Closed-walk bounds for the Γ-matrix Kitaev model on the stacked Lieb lattice, K = (1, 1, 1)

Eight-level systems, each with seven anticommuting Hermitian matrices Γ that square to 1, sit on the infinite stacked Lieb lattice (identical layers directly above each other). Its 3D cell has three sites (A, B1, B2), and B1(0,1,0) is B1 shifted by (0,1,0) cells. Each cell's seven bonds form three symmetry classes:
class 1, K₁ = 1: A–B1, A–B1(0,1,0), A–B2, A–B2(1,0,0) (in a layer, making sheets)
class 2, K₂ = 1: A–A(0,0,1) (between layers, making chains)
class 3, K₃ = 1: B1–B1(0,0,1), B2–B2(0,0,1) (between layers, making chains)
A site uses a different Γ for each of its bonds in H = Σ K ΓᵢΓⱼ. Bound the ground-state energy per site, e, without assuming a flux sector.

Bounds are rounded outwards (lower ones down, upper ones up). Gaps come from the printed bounds.

Kitaev's mapping turns H into free Majorana fermions with conserved bond signs uᵢⱼ = −uⱼᵢ = ±1. For the best signs, e = −⟨|ε|⟩/2, averaged over the eigenvalues ε of Mᵢⱼ = iKuᵢⱼ. Row sums show |ε| ≤ 6. The moments μₙ = ⟨εⁿ⟩ count closed walks, and odd loops cancel against their reverses. Let w₁, w₂, w₃, w₄, w₅ be the mean product of iu around these loops, from −1 (π flux) to 1:
w₁: A–B1–B1(0,0,1)–A(0,0,1), four squares a cell
w₂: A–B1–B1(0,0,1)–B1(0,0,2)–A(0,0,2)–A(0,0,1), four hexagons a cell
w₃: A–B1–B1(0,0,1)–A(0,0,1)–B2(0,0,1)–B2, four hexagons a cell
w₄: A–A(0,0,1)–B1(0,1,1)–A(0,1,1)–A(0,1,0)–B1(0,1,0), two hexagons a cell
w₅: A–B1–B1(0,0,1)–A(0,0,1)–B1(0,1,1)–B1(0,1,0), two hexagons a cell
With ΣK² = 6 at A and 4 at B1,
  μ₂ = 14/3
  μ₄ = 122/3 + (32/3)w₁
  μ₆ = 1292/3 + 256w₁ + 16w₂ + 16w₃ + 8w₄ + 8w₅
  μ₈ = 15082/3 + 4736w₁ + (1600/3)w₂ + (1472/3)w₃ + 288w₄ + (736/3)w₅ + (1424/3)v
where −1 ≤ v ≤ 1 averages the 73 further loops a cell that 8 steps can trace.

Cauchy–Schwarz gives e ≥ −√μ₂/2 ≥ −1.0802. An even polynomial that touches t = |ε| from above at 3/2 and 3 uses more:
  8019 + 6075t² − 432t⁴ + 16t⁶ − 13122t = (2t − 3)²(t − 3)²(99 + 36t + 4t²) ≥ 0.
Averaging gives 13122⟨|ε|⟩ ≤ 77075/3 − 512w₁ + 256w₂ + 256w₃ + 128w₄ + 128w₅, which is at most 80915/3, at w₁ = −1, w₂ = 1, w₃ = 1, w₄ = 1 and w₅ = 1. So e ≥ −80915/78732 > −1.0278.

For a trial sector, take u = 1 along each bond as listed, but −1 on A–B1, A–A(0,0,1) and A(0,1,0)–A(0,1,1), repeated by (1,1,0), (1,−1,0) and (0,0,1). Then w₁ = −1, w₂ = 1, w₃ = 1, w₄ = 1 and w₅ = 1, and this sector has μ₄ = 30 and μ₆ = 668/3. Hölder's inequality gives e ≤ −√(μ₂³/μ₄)/2 ≤ −0.9202, and polynomials under |ε| of degree 8 and 32 give −0.9850 and −1.0075. An uncertified band sum is −1.0094.

Any even polynomial above |ε| on [0, 6] bounds e from below once every loop is given its worst flux. A linear program picks one of each degree, and Sturm's theorem checks it. The last two columns describe the uncertified optimum, and like the gap they use the loop relations.
degree | loop types | e ≥ | with loop relations | relative gap to −1.0075 | touches at t | w₁, w₂, w₃, w₄
2 | 0 | −1.0802 | −1.0802 | 7.2% | 2.2 | –
4 | 1 | −1.0656 | −1.0656 | 5.8% | 2.1, 6.0 | −1
6 | 5 | −1.0268 | −1.0268 | 1.9% | 1.5, 2.8 | −1, 1, 1, 1
8 | 18 | −1.0268 | −1.0254 | 1.8% | 1.4, 2.8, 6.0 | −1, 1, 1, 1
10 | 80 | −1.0268 | −1.0189 | 1.1% | 1.2, 2.5, 3.4 | −0.98, 1, 1, 1
The 2454 loop relations at degree 10 are among the linear inequalities that follow when two loops' signs fix that of a third.

The best lower bound is the table's entry for degree 10 with loop relations, from a separate polynomial that isn't printed. So −1.0189 ≤ e ≤ −1.0075. At degree 10 with the loop relations, w₁ ≥ −0.7 would force e ≥ −1.0070, so over 85% of those squares have π flux; and w₂ ≤ 0.5 would force e ≥ −1.0073, so over 75% of those hexagons have zero flux; and w₃ ≤ 0.54 would force e ≥ −1.0073, so over 77% of those hexagons have zero flux. Only w₁, w₂ and w₃ were tested in this way.